Magnetization steps of spins 1 on a hexagonal cupola

All 18 sites have spin s = 1. H = Σ J Sᵢ·Sⱼ over 30 bonds:
J = 2 on 1–12, 1–13, 2–3, 2–13, 3–14, 4–5, 4–14, 5–15, 6–7, 6–15, 7–16, 8–9, 8–16, 9–17, 10–11, 10–17, 11–18, 12–18
J = 1 on 1–2, 3–4, 5–6, 7–8, 9–10, 11–12, 13–14, 13–18, 14–15, 15–16, 16–17, 17–18
Bound the lowest energy E(S) of each total spin. With M the total Sᶻ, which M are provably the ground state's in H − hM?

Bounds on E(S) are rounded outwards (lower ones down, upper ones up). Gaps, steps and percentages come from the printed numbers.

The polarized state has E(18) = 12×1 + 18×2 = 48. A magnon Σ uᵢS⁻ᵢ lowers this by ε if εuᵢ = Σⱼ J sⱼ(uᵢ − uⱼ). Here Σⱼ J sⱼ is 5 on {1…12} and 6 on {13…18}, which leads to ε(ε − 4)²(ε − 6)(ε − 8)(ε − 10)(ε³ − 15ε² + 60ε − 34)²(ε³ − 17ε² + 84ε − 114)² = 0. The largest ε is 10. With each spin split into 2s spins 1/2, magnons are bosons whose hard cores and SᶻSᶻ repulsion (J > 0) only raise the energy, so E(18 − k) ≥ 48 − 10k, and ε is the saturation field. A mode with this ε has u = 2 on {14,16,18}, 1 on {1,2,5,6,9,10}, −1 on {3,4,7,8,11,12} and −2 on {13,15,17}.

For S = 1, split H − M into solvable pieces and their symmetry images, whose minima add up to a lower bound. S(A) sums the spins on the sites A, and a ⊗ b → c gives the sizes of two spins and of their sum. M′ is a piece's own M:
  S₁·S₁₂ is least at 1 ⊗ 1 → 0: −2; likewise S₂·S₃, S₄·S₅, S₆·S₇, S₈·S₉ and S₁₀·S₁₁
  0.5 S₁·S(12,13) is least at 1 ⊗ 2 → 1: 0.5×(−3) = −1.5 [12 images]
  0.5 S₁₃·S(1,2,14,18) is least at 1 ⊗ 4 → 3: 0.5×(−5) = −2.5 [6 images]
  0.5 S(1,2,13)² − M′ is least at spin 0: 0.5×0 − 1×0 = 0; likewise S(3,4,14)², S(5,6,15)², S(7,8,16)², S(9,10,17)² and S(11,12,18)²
Bonds in several pieces get their full J: 1 + 2×0.5 = 2 on 1–12, 1–13; 2×0.5 = 1 on 13–14 (and bonds equivalent by symmetry). The pieces' fields total 1 on every site. Subtract the squares' s(s+1) terms, 18. The sum is −6×2 − 12×1.5 − 6×2.5 − 18 = −63, so at M = S, E(S) ≥ −63 + S.

A moment bound minimizes ⟨H⟩ requiring only ⟨O†O⟩ ≥ 0 for spin polynomials O of a given degree, and that S² acts as S(S+1) in the moments used. From degree 2 it also uses two facts about a sector's lowest state: ⟨[H, Sᵢ·Sⱼ×Sₖ]⟩ = 0, and ⟨[O, [H, O]]⟩ ≥ 0 for O = Σ c Sᵢ·Sⱼ. At S = 1 the sizes are 18 (<0.1 s) and 1068 (6 s) moments. Certified bounds on E(S), with the pieces retuned for each S:
S | multiplets | magnons ≥ | pieces ≥ | degree 1 ≥ | degree 2 ≥ | trial ≤
17 | 17 | 38.000 | 38.000 | 3.989 | 37.441 | 38.000
16 | 153 | 28.000 | 28.000 | −4.773 | 27.520 | 28.382
15 | 951 | 18.000 | 18.000 | −12.948 | 18.229 | 19.325
14 | 4539 | 8.000 | 8.000 | −20.547 | 9.560 | 10.843
13 | 17,595 | −2.000 | −1.334 | −27.582 | 1.502 | 2.927
12 | 57,324 | −12.000 | −10.000 | −34.066 | −5.959 | −4.429
11 | 160,548 | −22.000 | −17.334 | −40.009 | −12.839 | −11.232
10 | 392,598 | −32.000 | −24.000 | −45.422 | −19.151 | −17.490
9 | 847,382 | −42.000 | −30.000 | −50.314 | −24.911 | −23.211
8 | 1,626,322 | −52.000 | −36.000 | −54.693 | −30.127 | −28.404
7 | 2,787,966 | −62.000 | −42.000 | −58.568 | −34.801 | −33.080
6 | 4,276,350 | −72.000 | −48.000 | −61.945 | −38.932 | −37.252
5 | 5,860,206 | −82.000 | −51.000 | −64.830 | −42.513 | −40.926
4 | 7,131,024 | −92.000 | −54.000 | −67.226 | −45.531 | −44.092
3 | 7,596,144 | −102.000 | −57.000 | −69.139 | −47.971 | −46.724
2 | 6,857,307 | −112.000 | −60.000 | −70.571 | −49.804 | −48.783
1 | 4,805,595 | −122.000 | −62.000 | −71.524 | −51.006 | −50.221
0 | 1,730,787 | −132.000 | −63.000 | −72.001 | −51.580 | −51.026

Relative to the spectrum's width, about 48 + 51.026 = 99.026, the worst gaps to the trial energies are 82% for magnons (at S = 0), 12% for pieces (at S = 0), 34% for degree 1 (at S = 17) and 1.7% for degree 2 (at S = 8).

M = S is lowest wherever its trial energy − hS is below the lower bound − hS′ of every other spin S′. That proves these steps below saturation:
  M = 0 between h = 0 and −51.006 + 51.026 = 0.02
This, at M = 0, spans 0.20% of the saturation field. The table leaves M = 1, 2, 3, 4, 5, 6, 7, 8, 9, 10, 11, 12, 13, 14, 15, 16 and 17 undecided.